Onsager's bound for 60 line charges in a round harmonic trap

60 classical line charges (or point vortices) move in a plane: 10 of kind A (charge q = 1, stiffness s = 1) and 50 of kind B (charge q = 1, stiffness s = 3). A pair at distance r has the energy −qq′ ln r, and the trap gives each particle qsρ²/2, where ρ is its distance from the centre. Enclose the lowest energy E₀.

Bounds are rounded outwards (lower ones down, upper ones up). Percentage gaps come from the printed bounds.

Onsager's idea is to smear each charge over a disc of radius a. By Newton's theorem that can only lower the repulsions, and it adds the self-energy q²(1/8 − ½ ln a). The result is a charged fluid, whose energy is convex in its density, so it can't lie below the fluid's equilibrium.

The fluid. A layer that encloses the charge y balances at ρ² = y/s, and adds (y/2)(1 − ln(y/s)) per unit charge, whose integral is y²(3/8 − ¼ ln(y/s)). Stiffer kinds lie inside, with empty gaps between them.
kind | y | ρ | energy
B | 0 to 50 | 0 to 4.082 | −820.882
A | 50 to 60 | 7.071 to 7.746 | −827.396
The total is −1648.278.

Smearing also raises a particle's trap energy by (1/4)qsa². The two costs are least at a² = q/s, when the disc has the fluid's density, and then total q²(3/8 − ½ ln a). The table uses the unrounded a.
kind | a | cost each | cost in all
A | 1 | 0.375 | 3.750
B | 0.5774 | 0.64965 | 32.483
Subtracting 36.233 gives E₀ ≥ −1684.52.

The best of 300 numerical descents gives −1684.52 ≤ E₀ ≤ −1681.63. Its particles lie at these ρ:
kind | fluid | crystal | 2a | median distance to the nearest particle of any kind
A | 7.07–7.75 | 10 at 7.38 | 2.00 | 3.81
B | 0.00–4.08 | 4 at 0.70–0.74, 10 at 1.59–1.77, 15 at 2.59–2.76, 21 at 3.56–3.63 | 1.15 | 1.01

Overlapping discs account for 1.2% of the gap (uncertified, from unrounded values): 93 BB pairs within 1.15, the closest at 0.98. The rest is the smeared crystal's energy above the fluid's. Relative to Σq² = 60, the gap is 4.8%. Other shapes, each at its best size, do no better:
smearing | lower bound | gap
hollow rings | −1687.41 | 9.6%
Gaussian clouds | −1685.67 | 6.7%
discs of one radius, 0.612 | −1685.49 | 6.4%